Testing the harmonic approximation for a quadratic-plus-cubic potential in four dimensions

A particle in four dimensions has H = −∇² + V with V = r³ + r²/2 (ħ²/2m = 1). E₀ is its lowest energy. Let C be the estimate of E₀ from the harmonic approximation at the minimum of V. Prove or refute the claim E₀ ≥ C.

Bounds are rounded outwards (lower ones down, upper ones up), and in the proof C is rounded towards E₀. Gaps and percentages come from the rounded numbers as printed.

The ground state has no node, so work among radial states. Here ∇²ψ = ψ″ + 3ψ′/r, with weight r³.

V is least at r = 0, where V ≈ (1/2)r², a 4-dimensional oscillator. So C = 4√(1/2) = 2√2 < 2.829.

For real W(r), integrating ‖ψ′ + Wψ‖² by parts gives H = A†A + U, with A = d/dr + W and U = V + div W − W², where div W = W′ + 3W/r (it is enough to treat ψ that vanish near r = 0). As A†A ≥ 0, E₀ ≥ inf U, and a number lies under U if the difference can be written with no negative term. With W = ar, U = r³ + (1/2 − a²)r² + 4a, and inf U is largest near a = 1.49. For W = 3r/2,
  div W = 6 and W² = 9r²/4
  U = r³ − 7r²/4 + 6
  U − 26/5 = r³ − 7r²/4 + 4/5 = (r − 7/6)²(r + 7/12) + 13/2160 ≥ 0
so E₀ ≥ 26/5 = 5.2. That exceeds C, so the claim is true here.

Upper bound. The mean energy of any trial state is at least E₀. The state ψ = e^(−a²r²/2) has ⟨rⁿ⁺²⟩/⟨rⁿ⟩ = (n + 4)/(2a²) and ⟨r⟩ = 3√π/(4a), and kinetic energy 2a². So ⟨H⟩ = 2a² + 15√π/(8a³) + 1/a², which has a minimum near a = 1.26, and a = 5/4 gives E₀ ≤ 25/8 + 24√π/25 + 16/25 < 5.467.

So 5.200 ≤ E₀ ≤ 5.467, a gap of 4.9% of the zero-point energy. Numerically (uncertified) E₀ ≈ 5.4568. On the same scale the lower bound misses it by 4.7%, and the upper by 0.19%. C ≈ 2.8284 lies below the numerical E₀ by 48% of that scale.